Seven quantum particles joined as a network of 10 bonds: bounds from springs

Seven distinguishable particles of mass 1 move in the three-dimensional continuum at zero total momentum. They are bonded along 12, 13, 15, 16, 23, 34, 37, 45, 56, 57, and H = Σpᵢ²/2mᵢ + Σ_bonds v(r), with ħ = 1. Bound the ground-state energy E for v = √r and v = r⁶.

Bounds are rounded outwards (lower ones down, upper ones up), and the constants in their formulas in the safe direction. Percentages come from the printed numbers.

If the kinetic energy is at least Σap², with each p conjugate to its bond, then E is at least the sum of the lowest levels e(a) of ap² + v. The naive split divides each particle's 1/2m equally among its bonds. Any springs kr²/2 on the bonds give a split that wastes nothing: if their ground state has ⟨r²⟩ = (3/2)D on a bond, then a = kD²/2 and p = Σₗ⟨rₗ·r⟩pₗ/⟨r²⟩ (optimized Hall–Post). In the tables D, a and e are rounded down in turn, and sums count each bond of a row. For k = 1 the normal modes' z = ω² solve (z − 2)(z − 6)(z² − 6z + 7)² = 0, and are 1.59, 1.59, 2, 4.41, 4.41, 6, so Σω = ΣD ≈ 10.6.
bonds | naive a | D | a
12, 16 | 1/8 + 1/4 = 3/8 | 1.07672 | 0.57966
13, 15 | 1/8 + 1/8 = 1/4 | 0.94660 | 0.44802
23, 56 | 1/4 + 1/8 = 3/8 | 1.07672 | 0.57966
34, 37, 45, 57 | 1/8 + 1/4 = 3/8 | 1.09603 | 0.60064

For v = √r, scaling gives e(a) ≥ 1.83339 a^(1/5). The best springs obey k ∝ 1/D^(3/4), solved by iteration (0.05 s) and rounded.
bond | naive e | e at k = 1 | tuned k | D | a | e
12 (×2) | 1.506 | 1.64395 | 0.89 | 1.13203 | 0.57026 | 1.63858
13 (×2) | 1.389 | 1.56140 | 1 | 0.97340 | 0.47375 | 1.57893
23 (×2) | 1.506 | 1.64395 | 0.89 | 1.13508 | 0.57334 | 1.64035
34 (×4) | 1.506 | 1.65568 | 0.87 | 1.16810 | 0.59353 | 1.65174
Summing over bonds gives E ≥ 14.826 (naive), 16.32132 (k = 1) and 16.32268 (tuned k). Parabolas α + 0.21 kr²/2 that touch v lie above it, so envelope theory gives Σα + (3/2)Σω ≤ 10.364 + 15.071 × √0.21, and E ≤ 17.271. A Gaussian with variances sD has ⟨H⟩ ≤ 3.7678/s + 12.669 s^(1/4), so E ≤ 16.396 at s = 1.15. Write it as exp(−ρ²/4s). Any function of this hyperradius ρ sees at most −0.83729∇² + 6.2157 √ρ in 18 dimensions, the operator that reproduces those terms, so E ≤ 16.381.
Thus 16.32268 ≤ E ≤ 16.381. Relative to the best upper bound, the three splits fall short by 9.5%, 0.36% and 0.36%, and the envelope misses by 5.4%. Tuning the springs closes 2% of the gap left at k = 1.

For v = r⁶, scaling gives e(a) ≥ 4.33859 a^(3/4). The best springs obey k ∝ D², solved by iteration (0.04 s) and rounded.
bond | naive e | e at k = 1 | tuned k | D | a | e
12 (×2) | 2.079 | 2.8822 | 0.99 | 1.09746 | 0.59618 | 2.9436
13 (×2) | 1.533 | 2.3758 | 0.82 | 0.99923 | 0.40936 | 2.2203
23 (×2) | 2.079 | 2.8822 | 0.98 | 1.09595 | 0.58854 | 2.9152
34 (×4) | 2.079 | 2.9601 | 1 | 1.10422 | 0.60965 | 2.9933
Summing over bonds gives E ≥ 19.698 (naive), 28.1208 (k = 1) and 28.1314 (tuned k). Parabolas α + 4.06 kr²/2 that touch v lie below it, so envelope theory gives Σα + (3/2)Σω ≥ −10.460 + 15.565 × √4.06, and E ≥ 20.902. A Gaussian with variances sD has ⟨H⟩ ≤ 3.8913/s + 1329.1 s³, so E ≤ 29.355 at s = 0.177. Functions of its hyperradius see at most −0.86474∇² + 0.16782 ρ⁶ in 18 dimensions, so E ≤ 29.001.
Thus 28.1314 ≤ E ≤ 29.001. Relative to the best upper bound, the three splits fall short by 32%, 3.0% and 3.0%, and the envelope misses by 28%. Tuning the springs closes 1% of the gap left at k = 1.